Four strictly correlated electrons in a dot of 12 squares

In the continuous plane, the density ρ is constant on unit squares, listed with their lowest corners: A (1,0) 0.4, B (0,1) 0.6, C (1,1) 0.3, D (0,2) 0.5, E (1,2) 0.3, F (2,2) 0.1, G (3,2) 0.4, H (4,2) 0.5, J (5,2) 0.2, K (1,3) 0.3, L (2,3) 0.2, M (1,4) 0.2. Pairs at distance d repel with w = 1/d. V is the least mean repulsion of any plan, a joint distribution of the 4 positions with density ρ.

Bounds on V are rounded outwards (lower ones down, upper ones up). Gaps come from the printed numbers.

With ∫rρ = (8.3, 9.2) and ∫r²ρ ≈ 52.067, the mean d² of a pair is at most (2/3)(52.067 − 153.53/4) = 9.123, which would need a fixed centre of mass. As w is falling and convex in d², V ≥ 1.986.

A plan on cell centres becomes a continuous one, with the same distances, when all particles slide together across their cells. This one gives V ≤ 2.569:
probability | cells | d² | repulsion, rounded
0.1 | ABEH | 2, 4, 13, 2, 17, 9 | 0.7071 + 0.5000 + 0.2774 + 0.7071 + 0.2425 + 0.3333 = 2.7674
0.2 | ABGK | 2, 8, 9, 10, 5, 5 | 0.7071 + 0.3536 + 0.3333 + 0.3162 + 0.4472 + 0.4472 = 2.6046
0.1 | ADGK | 5, 8, 9, 9, 2, 5 | 0.4472 + 0.3536 + 0.3333 + 0.3333 + 0.7071 + 0.4472 = 2.6217
0.1 | BDFJ | 1, 5, 26, 4, 25, 9 | 1.0000 + 0.4472 + 0.1961 + 0.5000 + 0.2000 + 0.3333 = 2.6766
0.1 | BEGJ | 2, 10, 26, 4, 16, 4 | 0.7071 + 0.3162 + 0.1961 + 0.5000 + 0.2500 + 0.5000 = 2.4694
0.1 | BEHM | 2, 17, 10, 9, 4, 13 | 0.7071 + 0.2425 + 0.3162 + 0.3333 + 0.5000 + 0.2774 = 2.3765
0.2 | CDHL | 2, 10, 5, 16, 5, 5 | 0.7071 + 0.3162 + 0.4472 + 0.2500 + 0.4472 + 0.4472 = 2.6149
0.1 | CDHM | 2, 10, 9, 16, 5, 13 | 0.7071 + 0.3162 + 0.3333 + 0.2500 + 0.4472 + 0.2774 = 2.3312

For a lower bound, take any plan and round each coordinate up or down at random, independently and without bias, to a mesh of spacing h. That adds a variance of h²/6 on average, so if w″ ≤ κ the repulsion rises by at most κh²/6 for each pair and axis, or 2κh² in all. Lowering 1/d to (3c² − d²)/(2c³) for d < c makes κ = 2/c³. Whatever the plan, each cell's weight goes equally to its corners, giving node occupations m. So for any potential u on the nodes, the rounded plan costs at least the mesh bound, Σmu + min(repulsion − Σu), minimized over all their configurations. For h = 1 and c = 2.5, with an optimal u rounded:
y = 0, x = 1, 2: m = 0.1, 0.1; u = 0.309, 0.318
y = 1, x = 0, 1, 2: m = 0.15, 0.325, 0.175; u = 0.412, 0.582, 0.609
y = 2, x = 0, 1, 2, 3, 4, 5, 6: m = 0.275, 0.425, 0.175, 0.125, 0.225, 0.175, 0.05; u = 0.523, 0.72, 0.758, 0.646, 0.43, 0.198, 0
y = 3, x = 0, 1, 2, 3, 4, 5, 6: m = 0.125, 0.275, 0.225, 0.175, 0.225, 0.175, 0.05; u = 0.454, 0.648, 0.693, 0.615, 0.422, 0.194, 0.009
y = 4, x = 1, 2, 3: m = 0.125, 0.175, 0.05; u = 0.412, 0.45, 0.382
y = 5, x = 1, 2: m = 0.05, 0.05; u = 0.158, 0.165
Rounded down, Σmu is 2.0082 and the minimum is 0.1395, with particles at (0, 2), (2, 2), (2, 2) and (5, 3).

Finer meshes, with upper bounds from sliding plans across cells of side h (the best of which stands for V in gap/V), give
h | nodes | c | mesh bound | 2κh², rounded up | V ≥ | V ≤ | gap/V | time
1 | 24 | 2.5 | 2.147 | 0.256 | 1.891 | 2.569 | 28% | 0.05 s
1/2 | 71 | 2.1 | 2.280 | 0.108 | 2.172 | 2.414 | 10% | 1 s
1/3 | 142 | 1.9 | 2.324 | 0.065 | 2.259 | 2.394 | 5.6% | 11 s

Averages over the finest plan (uncertified):
one electron in | the others' centre | nearest neighbour
A, around (1.5, 0.5) | (2.1, 2.7) | 1.9
B, around (0.5, 1.5) | (2.6, 2.6) | 1.6
C, around (1.5, 1.5) | (2.3, 2.6) | 1.6
D, around (0.5, 2.5) | (2.7, 2.2) | 1.6
E, around (1.5, 2.5) | (2.1, 2.3) | 1.6
F, around (2.5, 2.5) | (2.2, 2.2) | 2.0
G, around (3.5, 2.5) | (1.5, 2.2) | 2.4
H, around (4.5, 2.5) | (1.3, 2.2) | 2.7
J, around (5.5, 2.5) | (1.5, 2.3) | 2.6
K, around (1.5, 3.5) | (2.2, 1.8) | 1.9
L, around (2.5, 3.5) | (2.2, 1.9) | 2.2
M, around (1.5, 4.5) | (1.9, 1.9) | 2.3